Free energy of a sixteen-vertex model on the square lattice

Each edge of the infinite square lattice is empty (0) or carries a bond (1). A vertex has Boltzmann weight 1 with no bond or two bonds in line; 2 with one bond or two bonds at a right angle; 3 with four bonds; and is otherwise forbidden. Bound κ = lim Z^(1/N), where Z sums these weights on a rectangle of N vertices, with the outgoing edges free. The free energy per vertex is −kT ln κ.

Bounds are rounded outwards (lower ones down, upper ones up), and the gaps between them come from the printed numbers.

Let λₙ and μₙ be the growth factors of Z per row on an open strip and on a cylinder, with rows of n vertices. Building Z column by column instead uses a matrix S that is symmetric, because the weights are mirror symmetric. Rayleigh's principle for S, with half of a strip as trial vector, gives κ^(n−m) ≥ λₙ/λₘ for even m < n, and tr Sⁿ gives κⁿ ≤ μₙ for even n (Calkin–Wilf).

Each growth factor is the top eigenvalue of a transfer matrix T, in which a row stands for the n edges that lead to the next. Rows equivalent under spatial symmetry form one class. Entry (i, j) sums the weights of all rows of class j that can follow one of class i. Rows that are forbidden, or that nothing can follow, are left out.

With no vertices a row is one free edge, so λ₀ = 2.
Strip of 1, on 0, 1: T = [6 6; 6 4], so λ₁ = 5 + √37 ≈ 11.083.
Strip of 2, on 00, 01, 11: T = [18 36 20; 18 32 10; 20 20 10] has the characteristic factor x³ − 60x² − 172x + 2720, so λ₂ ≈ 62.065.
Cylinder of 2, joined both ways round, on 00, 01, 11: T = [10 20 12; 10 16 2; 12 4 10] has the characteristic factor x³ − 36x² + 68x + 1824, so μ₂ ≈ 32.114.
Strip of 3, on 000, 001, 010, 011, 101, 111: T = [54 108 54 120 52 64; 54 88 60 94 38 36; 54 120 36 60 64 28; 60 94 30 58 36 22; 52 76 64 72 22 14; 64 72 28 44 14 28] maps (29, 24, 24, 20, 20, 17) to (9982, 8370, 8266, 6970, 6986, 5892), so 9982/29 ≤ λ₃ ≤ 6986/20. Numerically, λ₃ ≈ 347.06.
Cylinder of 3, on 000, 001, 011, 111: T = [26 78 84 32; 26 76 68 20; 28 68 50 2; 32 60 6 28] maps (18, 16, 13, 11) to (3160, 2788, 2264, 1922), so 2264/13 ≤ μ₃ ≤ 3160/18. Numerically, μ₃ ≈ 174.50.
Strip of 4, on 0000, 0001, 0010, 0011, 0101, 0110, 0111, 1001, 1011, 1111: T = [162 324 324 360 312 180 384 164 352 208; 162 272 336 266 290 192 316 106 208 112; 162 336 288 282 306 90 192 176 300 96; 180 266 282 298 200 84 162 84 210 84; 156 290 306 200 274 108 138 124 170 44; 180 384 180 168 216 90 132 208 192 52; 192 316 192 162 138 66 136 112 128 58; 164 212 352 168 248 208 224 74 132 68; 176 208 300 210 170 96 128 66 120 26; 208 224 192 168 88 52 116 68 52 82] maps (20, 17, 17, 14, 14, 14, 12, 14, 12, 10) to (39392, 32940, 32668, 27544, 27272, 27144, 22916, 27592, 22980, 19332), so 22916/12 ≤ λ₄ ≤ 27592/14. Numerically, λ₄ ≈ 1941.1.
Cylinder of 4, on 0000, 0001, 0011, 0101, 0111, 1111: T = [82 328 368 152 384 112; 82 312 276 154 252 48; 92 276 234 104 180 44; 76 308 208 146 148 28; 96 252 180 74 144 2; 112 192 176 56 8 82] maps (54, 44, 37, 37, 31, 26) to (52916, 43126, 36342, 36070, 30186, 25460), so 30186/31 ≤ μ₄ ≤ 36342/37. Numerically, μ₄ ≈ 978.91.

Each eigenvalue lies between a Rayleigh quotient and the largest ratio (Tv)ᵢ/vᵢ of a positive vector (Collatz–Wielandt), and what follows uses those enclosures unrounded, or the exact values. The table takes the best m, and gives the least gap so far in ln κ over the estimated entropy, Δ ≈ 1.09 per vertex.
n | m | κ ≥ | κ ≤ | gap/Δ | time
1 | 0 | 5.5413 | – | – | <0.01 s
2 | 0 | 5.5706 | 5.6670 | 1.6% | <0.01 s
3 | 2 | 5.5918 | – | 1.2% | <0.01 s
4 | 2 | 5.5924 | 5.5936 | 0.020% | <0.01 s
5 | 4 | 5.59284 | – | 0.012% | <0.01 s
6 | 4 | 5.592855 | 5.592874 | 0.00031% | <0.01 s
7 | 6 | 5.5928641 | – | 0.00016% | <0.01 s
8 | 6 | 5.59286443 | 5.59286477 | 5.6×10⁻⁶% | <0.01 s
9 | 8 | 5.59286461 | – | 2.6×10⁻⁶% | <0.01 s
10 | 8 | 5.5928646241 | 5.5928646303 | 1.0×10⁻⁷% | <0.01 s

Parity matters here: λ₂/λ₁ = 5.6002 exceeds κ and μ₃^(1/3) = 5.5881 is below κ. The trial vector may also weight the states 0, 1 along each side of the strip: (6, 5) lifts √(λ₂/λ₀) from 5.5706897 to 5.5928585, and (6, 5) lifts √(λ₄/λ₂) from 5.592409674 to 5.592864582.

Altogether 1.7214916110 ≤ ln κ ≤ 1.7214916122. With all weights raised to the powers 1 ∓ 0.0001, μ₁₀ gives κ ≤ 5.5925141215 and κ ≤ 5.5932151667. As ln κ is convex in that power, chords to κ ≥ 5.5928646241 bound its slope, the mean log weight per vertex: 0.626715 ≤ ⟨ln w⟩ ≤ 0.626748. So the entropy has 1.094743 ≤ ln κ − ⟨ln w⟩ ≤ 1.094777.